Spin conditions in density-matrix bounds: SeF₂ with Se–F at 3.5 Å, (4e, 4o)

The model geometry is C2v, with these bond lengths in Å: each Se–F 1.74. Angle: F1–Se–F2 98°. From there Se–F1 and Se–F2 are set to 3.5 Å, the pieces moving rigidly. H is the Coulomb Hamiltonian of 4 electrons in the 4 natural orbitals of a CASSCF/cc-pVDZ solution, averaged equally over ³A₁ and ¹A₁, with 24 inner orbitals (11 a₁, 2 a₂, 5 b₁, 6 b₂) kept full. This finite model is defined by its integrals in double precision, and its lower bounds say nothing about the continuum.

Orbitals (C2v labels; main atomic weights):
1 (b₂), 2 (a₁): σ(Se–F); F 2p 52%, Se 4p 48%
3 (a₁), 4 (b₂): σ*(Se–F); Se 4p 52%, F 2p 48%

The determinant Φ with occupations |2110⟩ and unpaired spins up lies at −2598.1878 hartree. E is H's lowest triplet eigenvalue, in millihartree (mEh) from there, and −E will be called the correlation energy. How much does each way of imposing the spin tighten the lower bound, and can the bounds order the triplet and the singlet of this H?

Energy bounds are rounded outwards (lower ones down, upper ones up), unless marked ≈. The gaps and percentages that follow come from the printed numbers, and are rounded up where marked ≤.

⟨H⟩ is linear in the one- and two-electron density matrices (the moments), so its minimum under conditions that every state obeys is a lower bound, here certified in interval arithmetic. The minimizing moments are called the optimum. With annihilators a, occupations n = a†a and their total N, ⟨B†B⟩ ≥ 0 for any linear combination B of monomials aa (D), a†a† (Q) or a†a (G). For aaa (T1) or a†aa (T2), the three-electron terms cancel in ⟨B†B + BB†⟩ ≥ 0. T2′ is ⟨B†B + CC†⟩ ≥ 0, where C is of type a†aa and B adds single annihilators to it.

Full CI (7 ³A₁ functions) gives a state Ψ with the leading weights |2110⟩ 0.2860, |1201⟩ 0.2786, |1021⟩ 0.2185, |0112⟩ 0.2166 and occupations 1.069, 1.060, 0.940, 0.931. With such a weight, Φ may lie well above the Hartree–Fock determinant, which would make relative gaps look smaller. Another triplet lies only about 0.81 mEh higher, so an optimum may resemble a mixture of states more than Ψ. Ψ proves E ≤ −349.190 and is numerically exact, so a lower bound's gap to that is its own slack. The lowest singlet (¹A₁, led by |2200⟩ 0.248, |1111⟩ 0.247) is at most −350.068 and the lowest quintet (⁵A₁, led by |1111⟩ 1.00) is at most −347.5.

With only ⟨X(N − 4)⟩ = 0, for X = 1 or a†a, every spin is admitted, so the singlet caps the bound at −350.068. ⟨X(S_z − 1)⟩ = 0 admits every S ≥ 1. ⟨S²⟩ = 2 on spin-averaged moments admits mixtures, such as 2/3 singlet and 1/3 quintet (2/3×0 + 1/3×6 = 2). Those trial states give 2/3×(−350.068) + 1/3×(−347.5) ≈ −349.2, which is below E and caps that bound. One can also fix ⟨S²⟩ together with any S_z of the triplet. In the top component, S_z = 1, which is Ψ's and has 3 ↑ and 1 ↓ electrons, ⟨S₋S₊⟩ = 2 − 1×2 = 0, so ⟨XS₊⟩ = 0 as well.

Lower bounds on E, with gaps over the correlation energy:
imposed | moments | DQG | DQG+T1 | DQG+T1+T2′ | seconds | ⟨S²⟩ at DQG
no spin | 50 | −350.845 (0.47%) | −350.095 (0.26%) | −350.076 (0.25%) | 0.02/0.02/0.05 | 0.01
S², averaged | 50 | −349.997 (0.23%) | −349.246 (0.016%) | −349.242 (0.015%) | 0.02/0.02/0.04 | 2.00
S_z = 1 alone | 110 | −349.191 (≤ 0.00029%) | −349.191 (≤ 0.00029%) | −349.191 (≤ 0.00029%) | 0.02/0.03/0.08 | 2.00
S², S_z = 0 | 110 | −349.997 (0.23%) | −349.246 (0.016%) | −349.242 (0.015%) | 0.03/0.04/0.1 | 2.00
S², S_z = 1, S₊ | 110 | −349.191 (≤ 0.00029%) | −349.191 (≤ 0.00029%) | −349.191 (≤ 0.00029%) | 0.02/0.03/0.08 | 2.00

The top component closes 99.9% of the averaged DQG gap.

With averaged moments, the DQG optimum violates T1, for example on orbitals 1, 2 [σ(Se–F)] and 4 [σ*(Se–F)]. Take B₁ = a₄↑a₂↓a₂↑ and B₂ = a₄↑a₁↓a₁↑ (braces are anticommutators).
rounded mean of | averaged Ψ | DQG
{B₁†, B₁} = n₂↑n₂↓n₄↑ + (1−n₂↑)(1−n₂↓)(1−n₄↑) = 1 − n₂↑ − n₂↓ − n₄↑ + n₂↑n₂↓ + n₂↑n₄↑ + n₂↓n₄↑ | 0.249 | 0.068
{B₂†, B₂} = n₁↑n₁↓n₄↑ + (1−n₁↑)(1−n₁↓)(1−n₄↑) | 0.000 | −0.001
{B₁†, B₂} = [n₄↑ + (1−n₄↑)]a†₂↑a†₂↓a₁↓a₁↑ = a†₂↑a†₂↓a₁↓a₁↑ | 0.000 | 0.100
The last column's −0.001 for B₂ is already impossible, and the cross term makes it worse. For B = B₁ − B₂, ⟨B†B + BB†⟩ = 0.068 − 0.001 − 2×0.100 = −0.133, against 0.249 in the averaged Ψ.

With averaged moments, the DQG optimum violates T2, for example on orbitals 1, 2 [σ(Se–F)] and 3 [σ*(Se–F)]. Take B₁ = a†₁↓a₃↓a₃↑ and B₂ = a†₁↓a₂↓a₂↑.
rounded mean of | averaged Ψ | DQG
{B₁†, B₁} = (1−n₁↓)n₃↑n₃↓ + n₁↓(1−n₃↑)(1−n₃↓) = n₁↓ − n₁↓n₃↑ − n₁↓n₃↓ + n₃↑n₃↓ | 0.249 | 0.414
{B₂†, B₂} = (1−n₁↓)n₂↑n₂↓ + n₁↓(1−n₂↑)(1−n₂↓) | 0.249 | 0.069
{B₁†, B₂} = [(1−n₁↓) + n₁↓]a†₃↑a†₃↓a₂↓a₂↑ = a†₃↑a†₃↓a₂↓a₂↑ | −0.247 | −0.237
In the last column the cross term's size exceeds the Cauchy–Schwarz limit √(0.414×0.069) = 0.169. For B = B₁ + 2B₂, ⟨B†B + BB†⟩ = 0.414 + 4×0.069 − 4×0.237 = −0.258, against 0.257 in the averaged Ψ.

The singlet is bounded with averaged moments and ⟨S²⟩ = 0. With the top component's bounds and the two trial energies, that encloses its height above the triplet.
conditions | singlet ≥ | at least | at most
DQG | −350.840 | −350.840 − (−349.190) = −1.650 | −350.068 − (−349.191) = −0.877
DQG+T1 | −350.088 | −350.088 − (−349.190) = −0.898 | −350.068 − (−349.191) = −0.877
DQG+T1+T2′ | −350.076 | −350.076 − (−349.190) = −0.886 | −350.068 − (−349.191) = −0.877
DQG proves that the singlet is the lower of the two in these orbitals, and the last rung pins the splitting to a width of 0.009, or 1.0% of the trial energies' difference.